Gap of a valence-bond solid of spin 2

An infinite chain repeats the sites A, B, of spins 2, 2. H = Σhᵢ has 2P(4) on AB and 3P(2) + P(3) + P(4) on BA, where P(J) projects two neighbours on total spin J. Bound the bulk gap Δ.

All bounds are rounded outwards (lower ones down, upper ones up). The percentage width comes from the printed bounds, as does the percentage after “at least”, which is rounded down.

The ground state Ω has n = 1, 3 spin-½ singlets on AB, BA, which caps J at 3, 1, and is unique by the AKLT argument. With x = Sᵢ·Sᵢ₊₁:
AB: J = 0, 1, 2, 3, 4 has x = −6, −5, −3, 0, 4, so h = (x + 6)(x + 5)(x + 3)x/1260
BA: J = 0, 1, 2, 3, 4 has x = −6, −5, −3, 0, 4, so h = (x + 6)(x + 5)(27x² − 115x + 42)/1260

Upper bounds. The single mode ΣuᵢSᵢᶻΩ is orthogonal to Ω. Sᵢᶻ raises a bond's total spin J by at most 1, so the bond costs K|uᵢ − uᵢ₊₁|², with K the product of the top J's probability, the mean squared matrix element and the first penalty. Correlations are ⟨SᵢᶻSⱼᶻ⟩ = (Sᵢ+1)(Sⱼ+1)/3 times −n/(n+2) for each bond between.
bond | J: probability | squared element | K | −n/(n+2)
AB | 0: 1/10, 1: 27/100, 2: 7/20, 3: 7/25 | 3 → 4: 3/7 | 6/25 | −1/3
BA | 0: 2/5, 1: 3/5 | 1 → 2: 7/6 | 21/10 | −3/5
For uᵢ = (−1)ⁱ a cell has energy 234/25 and squared norm 14, so Δ ≤ 117/175. Optimizing a plane wave that alters Ω's matrix-product tensors on 1, 2, 3 sites (10, 62, 202 parameters, 0.1 s) gives Δ ≤ 0.461, 0.389, 0.377 at a phase per cell of 0. On 2 sites, waves with Sᶻ = 0, 1, 2 give 0.389, 0.389, 0.974.

On three sites the penalized spins of the two bonds overlap by 6j symbols. The lowest sectors of h₁ + h₂ with several states in which both bonds can be penalized:
sites | total spin | bond spins | overlaps | least nonzero level
ABA | 2 | 4 × 2,3,4 | [[6√5/35,3√7/70,1/70]] | (E − 1)(1225E³ − 7350E² + 12363E − 6174) = 0, E = 0.9573
ABA | 3 | 4 × 2,3,4 | [[3√10/14,√21/14,1/14]] | (E − 1)(49E³ − 294E² + 393E − 126) = 0, E = 0.4778
ABA | 4 | 4 × 2,3,4 | [[√110/14,√77/14,3/14]] | 1
ABA | 5 | 4 × 3,4 | [[√3/2,1/2]] | 1
BAB has the same least levels as ABA.
Over all sectors, listed or not, the nonzero levels are at least 0.4777 on ABA and BAB. As H² ≥ Σ(hᵢ + hᵢ₊₁)² − Σhᵢ², and h² is at most its largest weight times h, H² ≥ γH holds with γ, set by BA, equal to 0.4777 + 0.4777 − 3, which is not positive.

Lower bounds. Let εₘ be the least nonzero level of m consecutive terms with open ends. Terms more than 1 apart commute, so their products are ≥ 0, and ‖h‖ ≤ 3. Squaring the block and adding its translates, as Knabe did, then gives Δ ≥ (mεₘ − 3)/(m − 1), which no length below makes positive. Gosset and Mozgunov's weights j(m + 1 − j) on the terms give (35/32)(ε₅ − 3/7) at m = 5. More flexibly, a semidefinite program makes Σᵢⱼhᵢhⱼ/(m − |i − j|) − γΣhᵢ/m + Y⊗1 − 1⊗Y ≥ 0 on the block, where Y acts on the excited states of m − 1 terms, within each total spin. Over all translates Y cancels and only distant products are missing, so H² ≥ γH and Δ ≥ γ.
m | largest matrix | εₘ ≥ | its total spin and sites | Gosset–Mozgunov | unknowns in Y | γ | seconds
2 | 5 | 0.4777 | 3, ABA | none | 4 | fails (≈ −1.1) | 0.03
3 | 17 | 0.4244 | 2, ABAB | none | 68 | 0.146 | 0.1
4 | 70 | 0.4388 | 3, ABABA | none | 1103 | 0.344 | 1
5 | 295 | 0.4327 | 2, ABABAB | 0.00451 | – | not run | 0.4

What mattered at m = 4. Each version of that inequality is limited by a worst block state (uncertified), whose products at distance 0, 1, … add up to about the best γ, in units of its energy. With Y = 0 it has 17, 33, 33, 17% of its energy on successive terms (averaged over degenerate states), whereas Y forces equal shares, on average over where the block starts.
version | % of its energy in the leading parts of h | products by distance | γ
Y = 0 | AB(4): 57, BA(2): 34, BA(3): 9, the rest: <1 | 2.243, −2.540, 0.260, 0.007 | none
no products beyond distance 1 | AB(4): 56, BA(2): 35, BA(3): 9, BA(4): <1 | 2.249, −2.499 | none
full | AB(4): 61, BA(2): 33, BA(3): 6, the rest: <1 | 2.259, −2.227, 0.295, 0.018 | 0.344

So 0.344 ≤ Δ ≤ 0.377, a width of 8.8% of the upper bound. The bound from the best explicit u above is too high by at least 77%.